Ground-state phase diagram of the Ising model on the centred square lattice

The infinite centred square lattice consists of the integer points (x, y), of type A where x + y is even and B where it is odd, with metric R² = x² + y². Each site has a spin σ = ±1, and H = Σ J σᵢσⱼ, counting each pair once, with couplings labelled by symmetry class.

class | R² | example | pairs per site
1 | 1 | (0,0) to (1,0), A–B | 2
2 | 2 | (0,0) to (1,1), A–A | 1
3 | 4 | (0,0) to (2,0), A–A | 1
3′ | 4 | (−1,0) to (1,0), B–B | 1

Bound the ground-state energy per site, E₀, for all real J₁, J₂, J₃ and J₃′.

With spatial averages C = ⟨σᵢσⱼ⟩, the energy per site is E = 2J₁C₁ + J₂C₂ + J₃C₃ + J₃′C₃′. An inequality that holds in every state of a small cluster can be averaged over all the cluster's symmetry images. That makes it a linear constraint on these moments in any configuration, periodic or not. Below, a, b, c, … are the values on a cluster's sites, in order, and brackets give the classes of their pairs.

On the straight row a (−1,0), b (0,0), c (1,0) [ab, bc in class 1; ac in 3′], ⟨(a−b+c)²⟩ = 3 − 4C₁ + 2C₃′ ≥ 1, as the sum is odd, so L₁ = 1 − 2C₁ + C₃′ ≥ 0.
On the straight row a (0,0), b (1,0), c (2,0) [ab, bc in 1; ac in 3], (a−b+c)² ≥ 1 gives L₂ = 1 − 2C₁ + C₃ ≥ 0.
On (0,0), (1,0), (1,1) [ab, bc in 1; ac in 2], (a−b+c)² ≥ 1 gives L₃ = 1 − 2C₁ + C₂ ≥ 0.
On (0,0), (2,0), (1,1) [ac, bc in 2; ab in 3], (a+b−c)² ≥ 1 gives L₄ = 1 − 2C₂ + C₃ ≥ 0.
On the sites of L₁, (a+b+c)² ≥ 1 gives L₅ = 1 + 2C₁ + C₃′ ≥ 0.
On the sites of L₂, (a+b+c)² ≥ 1 gives L₆ = 1 + 2C₁ + C₃ ≥ 0.
On the sites of L₃, (a+b+c)² ≥ 1 gives L₇ = 1 + 2C₁ + C₂ ≥ 0.
On the centred square a (1,−1), b (0,0), c (1,0), d (2,0), e (1,1) [ac, bc, cd, ce in 1; ab, ad, be, de in 2; ae, bd in 3], ⟨(a+b−c+d+e)²⟩ = 5 − 8C₁ + 8C₂ + 4C₃ ≥ 1, so L₈ = 1 − 2C₁ + 2C₂ + C₃ ≥ 0.
On the sites of L₈, ⟨(a+b+c+d+e)²⟩ = 5 + 8C₁ + 8C₂ + 4C₃ ≥ 1, so L₉ = 1 + 2C₁ + 2C₂ + C₃ ≥ 0.

These, with the obvious 1 − C₃ ≥ 0 and 1 − C₃′ ≥ 0, enclose a polytope with 11 vertices. As E is linear, its least value at a vertex bounds E₀ from below.

vertex | k with Lₖ = 0 | C₁ | C₂ | C₃ | C₃′ | E
I | 1, 2, 3, 4 | 1 | 1 | 1 | 1 | 2J₁ + J₂ + J₃ + J₃′
II | 4, 5, 6, 7 | −1 | 1 | 1 | 1 | J₂ + J₃ + J₃′ − 2J₁
III | 1, 4, 5 | 0 | 1 | 1 | −1 | J₂ + J₃ − J₃′
IV | 2, 4, 6, 8, 9 | 0 | 0 | −1 | 1 | J₃′ − J₃
V | 1, 2, 4, 5, 6, 8, 9 | 0 | 0 | −1 | −1 | −J₃ − J₃′
VI | 3, 7, 8, 9 | 0 | −1 | 1 | 1 | J₃ + J₃′ − J₂
VII | 2, 3, 8 | 1/2 | 0 | 0 | 1 | J₁ + J₃′
VIII | 1, 2, 3, 8 | 1/2 | 0 | 0 | 0 | J₁
IX | 1, 3, 5, 7, 8, 9 | 0 | −1 | 1 | −1 | J₃ − J₂ − J₃′
X | 6, 7, 9 | −1/2 | 0 | 0 | 1 | J₃′ − J₁
XI | 5, 6, 7, 9 | −1/2 | 0 | 0 | 0 | −J₁

Periodic structures realize these:
I: σ = +1 everywhere.
II: σ = −1 on type A and σ = +1 on type B.
III: σ = +1 only where x − y ≡ 1 mod 4 (4-site cell).
IV: σ = −1 only where x − y ≡ 0 mod 4 (4-site cell).
V: σ = −1 only where x − y ≡ 0, 1 mod 4 (4-site cell).
VI: σ = −1 only where x ≡ 0 mod 2 (4-site √2×√2 cell).
VII: σ = −1 only at (0,0), with periods (2,2), (2,−2) (8-site 2×2 cell).
VIII: σ = −1 only where y ≡ 0, 1 mod 4 (8-site cell).
IX: σ = −1 only at (0,0), (1,0), (0,2), (0,3), with periods (2,2), (2,−2) (8-site 2×2 cell).
X: σ = −1 only at (0,0), (1,1), (1,3), with periods (2,2), (2,−2) (8-site 2×2 cell).
XI: σ = −1 only where 2x + y ≡ 0, 1 mod 4 (8-site cell).

As all 11 are realized, the bound is always exact. A realized vertex is a ground state wherever no adjacent vertex (in brackets) is lower, for example:
IX: J₁ + J₂ + J₃′ ≥ 0 (I), J₂ + J₃′ ≥ J₁ (II), J₂ ≥ 0 (III), J₂ ≥ 2J₃ (V), J₃′ ≥ 0 (VI), J₁ + J₂ + J₃′ ≥ J₃ (VIII), J₂ + J₃′ ≥ J₁ + J₃ (XI).
X: J₂ + J₃ ≥ J₁ (II), J₁ ≥ J₃ (IV), J₁ + J₃ ≥ J₂ (VI), J₃′ ≤ 0 (XI).
XI: J₂ + J₃ + J₃′ ≥ J₁ (II), J₁ ≥ J₃ + J₃′ (V), J₁ + J₃ ≥ J₂ + J₃′ (IX), J₃′ ≥ 0 (X).

The last table starts from the box in which each moment has its own range, and admits the Lₖ by cluster size. It counts the region's vertices and those that a structure realizes. The searches whose results were kept took under 0.01 s, with candidate clusters and inequalities already listed.

inequalities | vertices | realized | relative volume
none | 16 | 2 | 6.62
up to 3 sites | 9 | 7 | 1.24
up to 5 sites | 11 | 11 | 1.00